Casimir bounds for Ni₁₄Cu₂ as a polyhedron of 4 triangles, 8 quadrilaterals and 2 hexagons

Sites 1…7, 10…16 are Ni²⁺ (s = 1); sites 8, 9 are Cu²⁺ (s = 1/2). H = Σ J Sᵢ·Sⱼ over 28 bonds (model values, cm⁻¹):
J = 60 on 8–9
J = 20 on 5–9, 7–8, 8–13, 9–10
J = 12 on 2–6, 3–6, 14–15, 14–16
J = 10 on the path 1–2–…–7, the path 10–11–…–14, 1–4, 1–7, 5–10, 6–14, 7–13, 10–14, 11–15, 12–16, 15–16
Bound E₀, the lowest of its 1.9×10⁷ energies, by splitting H into solvable pieces.

Bounds are rounded outwards (lower ones down, upper ones up). Gaps, the slack and its shares come from the printed numbers.

If H is a sum of pieces, E₀ is at least the sum of their lowest eigenvalues. S(A) sums the spins on the sites A, so S(A)² = Σ s(s+1) + 2Σ Sᵢ·Sⱼ. Two such spins of sizes a and b, coupled to c (written a ⊗ b → c), have S(A)·S(B) = [c(c+1) − a(a+1) − b(b+1)]/2. Images are under the 4 symmetries generated by (1 4)(2 3)(5 7)(8 9)(10 13)(11 12)(15 16) and (1 11)(2 15)(3 16)(4 12)(5 13)(6 14)(7 10)(8 9).

Minimizing each bond, E₀ ≥ −19×10×1×(1 + 1) − 4×12×1×(1 + 1) − 4×20×(1/2)×(1 + 1) − 60×(1/2)×(1/2 + 1) = −601. That would need S₆·S(2,3,5,7,14) = −5×2 = −10, below its minimum −6.

A star is a site with some of its neighbours. A linear program shares the couplings among stars:
  3 S₆·S(2,3,5,7,14) ≥ −3×1×(5 + 1) = −18; likewise S₁₄·S(6,10,13,15,16)
  5 S₅·S(4,6,9,10) ≥ −5×1×(7/2 + 1) = −22.5; likewise S₇·S(1,6,8,13), S₁₀·S(5,9,11,14) and S₁₃·S(7,8,12,14)
  2 S₆·S(2,3,5,7) ≥ −2×1×(4 + 1) = −10; likewise S₁₄·S(10,13,15,16)
  5 S₁·S(2,4,7) ≥ −5×1×(3 + 1) = −20; likewise S₄·S(1,3,5), S₁₁·S(10,12,15) and S₁₂·S(11,13,16)
  5 S₂·S(1,3,6) ≥ −5×1×(3 + 1) = −20; likewise S₃·S(2,4,6), S₁₅·S(11,14,16) and S₁₆·S(12,14,15)
  2 S₆·S(2,3,14) ≥ −2×1×(3 + 1) = −8; likewise S₁₄·S(6,15,16)
  15 S₈·S(7,9) ≥ −15×(1/2)×(3/2 + 1) = −18.75; likewise S₈·S(9,13), S₉·S(5,8) and S₉·S(8,10)
Pairs in several pieces get their full J: 2×5 = 10 on 1–2, 1–4, 1–7, 2–3, 5–10; 5 + 3 + 2×2 = 12 on 2–6; 5 + 3 + 2 = 10 on 5–6; 15 + 5 = 20 on 5–9; 2×3 + 2×2 = 10 on 6–14; 4×15 = 60 on 8–9 (and pairs equivalent by symmetry). So E₀ ≥ −2×18 − 4×22.5 − 2×10 − 4×20 − 4×20 − 2×8 − 4×18.75 = −397. No weights do better: ⟨Sᵢ·Sⱼ⟩ = −1 on 1–2, 1–7, 5–6, 6–14; −2 on 1–4, 5–10; −1.5 on 2–3, 2–6; −0.5 on 5–9; −0.75 on 8–9 (and images) obeys all such inequalities at this energy. But it makes S(2,3,6)² = 6 + 2×(−3×1.5) = −3, below its minimum 0.

Adding triangles:
  2 S₆·S(2,3,5,7,14) ≥ −2×1×(5 + 1) = −12; likewise S₁₄·S(6,10,13,15,16)
  5 S₁·S(2,4,7) ≥ −5×1×(3 + 1) = −20; likewise S₄·S(1,3,5), S₁₁·S(10,12,15) and S₁₂·S(11,13,16)
  3 S₆·S(5,7,14) ≥ −3×1×(3 + 1) = −12; likewise S₁₄·S(6,10,13)
  5 S₁·S(2,7) ≥ −5×1×(2 + 1) = −15; likewise S₄·S(3,5), S₁₁·S(10,15) and S₁₂·S(13,16)
  5 S(2,3,6)² ≥ 0; likewise S(14,15,16)²
  5 S(5,9,10)² ≥ 5×(1/2)×(3/2) = 3.75; likewise S(7,8,13)²
  5 S₆·S(5,7) ≥ −5×1×(2 + 1) = −15; likewise S₁₄·S(10,13)
  10 S₈·S(7,9) ≥ −10×(1/2)×(3/2 + 1) = −12.5; likewise S₈·S(9,13), S₉·S(5,8) and S₉·S(8,10)
  20 S₈·S₉ ≥ −20×(1/2)×(1/2 + 1) = −15
Pairs in several pieces get their full J: 2×5 = 10 on 1–2, 1–4, 1–7; 10 + 2 = 12 on 2–6; 5 + 3 + 2 = 10 on 5–6; 2×10 = 20 on 5–9; 2×3 + 2×2 = 10 on 6–14; 20 + 4×10 = 60 on 8–9 (and pairs equivalent by symmetry). Subtract the squares' s(s+1) terms, 50×2 + 10×0.75 = 107.5. So E₀ ≥ −2×12 − 4×20 − 2×12 − 4×15 + 2×3.75 − 2×15 − 4×12.5 − 15 − 107.5 = −383. Bicliques such as S(1,3)·S(2,4) gain nothing.

Any state's mean energy bounds E₀ from above. A collinear state with 2, 3, 5, 7, 8, 11, 12, 14 down frustrates 1–4, 2–3, 7–8, 9–10, 11–12, 15–16 and gives −15 − 4×12 − 17×10 + 6×10 = −173. In a coupled state Sᵢ acts as gᵢS(A) (projection theorem), with g = 1 at first. Joining A to B adds the energy K times the product S(A)·S(B), where K = Σ J gᵢgⱼ over the bonds between them:
  Align S(2,7) to 2: g = 1/2.
  Align S(3,5) to 2: g = 1/2.
  Align S(10,15) to 2: g = 1/2.
  Align S(13,16) to 2: g = 1/2.
  S(3,5) with S₄, 2 ⊗ 1 → 1: product (2 − 6 − 2)/2 = −3, K = 2×10×(1/2) = 10, energy −30; g scales by (6 − 3)/2 = 3/2 and −1/2.
  S(3,4,5) with S₁₄, 1 ⊗ 1 → 2: product (6 − 2 − 2)/2 = 1, K = 0, energy 0; g scales by 1/2 and 1/2.
  S₁₂ with S(13,16), 1 ⊗ 2 → 1: product (2 − 2 − 6)/2 = −3, K = 2×10×(1/2) = 10, energy −30; g scales by (2 − 3)/2 = −1/2 and 3/2.
  S₁ with S(2,7), 1 ⊗ 2 → 1: product (2 − 2 − 6)/2 = −3, K = 2×10×(1/2) = 10, energy −30; g scales by (2 − 3)/2 = −1/2 and 3/2.
  S(10,15) with S₁₁, 2 ⊗ 1 → 1: product (2 − 6 − 2)/2 = −3, K = 2×10×(1/2) = 10, energy −30; g scales by (6 − 3)/2 = 3/2 and −1/2.
  S₆ with S(12,13,16), 1 ⊗ 1 → 2: product (6 − 2 − 2)/2 = 1, K = 0, energy 0; g scales by 1/2 and 1/2.
  S₈ with S₉, 1/2 ⊗ 1/2 → 0: product (0 − 0.75 − 0.75)/2 = −0.75, K = 60, energy −45.
  S(3,4,5,14) with S(10,11,15), 2 ⊗ 1 → 1: product (2 − 6 − 2)/2 = −3, K = 10×(3/8)×(3/4) + 10×(1/2)×(3/4) + 12×(1/2)×(3/4) = 11.0625, energy −33.1875; g scales by (6 − 3)/2 = 3/2 and −1/2.
  S(1,2,7) with S(6,12,13,16), 1 ⊗ 2 → 1: product (2 − 2 − 6)/2 = −3, K = 12×(1/2)×(3/4) + 10×(1/2)×(3/4) + 10×(3/8)×(3/4) = 11.0625, energy −33.1875; g scales by (2 − 3)/2 = −1/2 and 3/2.
  S(1,2,6,7,12,13,16) with S(3,4,5,10,11,14,15), 1 ⊗ 1 → 0: product (0 − 2 − 2)/2 = −2, K = 2×10×(−3/8)×(1/4) + 2×10×(−3/8)×(9/16) + 2×12×(9/16)×(3/4) + 2×10×(9/16)×(3/4) + 10×(3/4)×(3/4) = 579/32, energy −36.1875.
So E₀ ≤ −4×30 − 45 − 2×33.1875 − 36.1875 = −267.5625, with S = 0.

method | certified E₀ | relative gap to −294.82
28 bonds | ≥ −601.00 | 104%
+ 136 stars | ≥ −397.00 | 35%
+ 4 triangles | ≥ −383.00 | 30%
+ 8 bicliques | ≥ −383.00 | 30%
+ mixtures of S(A)², S(B)², S(A)·S(B) on pairs, ≤ 6 connected sites, stars or bicliques (0.8 s) | ≥ −334.78 | 14%
SDP, ⟨O†O⟩ ≥ 0 for O linear in the spins (36 moments, <0.1 s) | ≥ −443.54 | 50%
SDP, O quadratic (1856 moments, 7 s) | ≥ −302.88 | 2.7%
collinear | ≤ −173.00 | 41%
coupled | ≤ −267.56 | 9.2%
matrix-product state (80 multiplets kept, S = 0, 2 s) | ≤ −294.82 | 0

Uncertified ⟨Sᵢ·Sⱼ⟩, averaged over images, in the matrix-product state (coupled state in brackets): −1.498 (−1.500) on 1–2, −0.890 (0.188) on 1–4, −1.032 (−1.500) on 1–7, −0.709 (0.422) on 2–3, −0.674 (−0.984) on 2–6, −1.086 (−0.984) on 5–6, −0.119 (0.000) on 5–9, −1.209 (−0.844) on 5–10, −1.061 (−1.125) on 6–14, −0.693 (−0.750) on 8–9. The last split's slack, −294.82 + 383 = 88.18, divides among its pieces by how far their means in that state (from unrounded correlations) exceed their minima:
piece | mean | minimum | share with images
5 S(2,3,6)² | 9.4 | 0 | 21%
10 S₈·S(7,9) | −8.1 | −12.5 | 20%
5 S₁·S(2,4,7) | −17.1 | −20 | 13%
5 S(5,9,10)² | 9.3 | 3.75 | 13%
5 S₁·S(2,7) | −12.65 | −15 | 11%
5 S₆·S(5,7) | −10.9 | −15 | 9%
2 S₆·S(2,3,5,7,14) | −9.2 | −12 | 6%
3 S₆·S(5,7,14) | −9.7 | −12 | 5%
20 S₈·S₉ | −13.9 | −15 | 1%
Rounding makes the shares total 99%.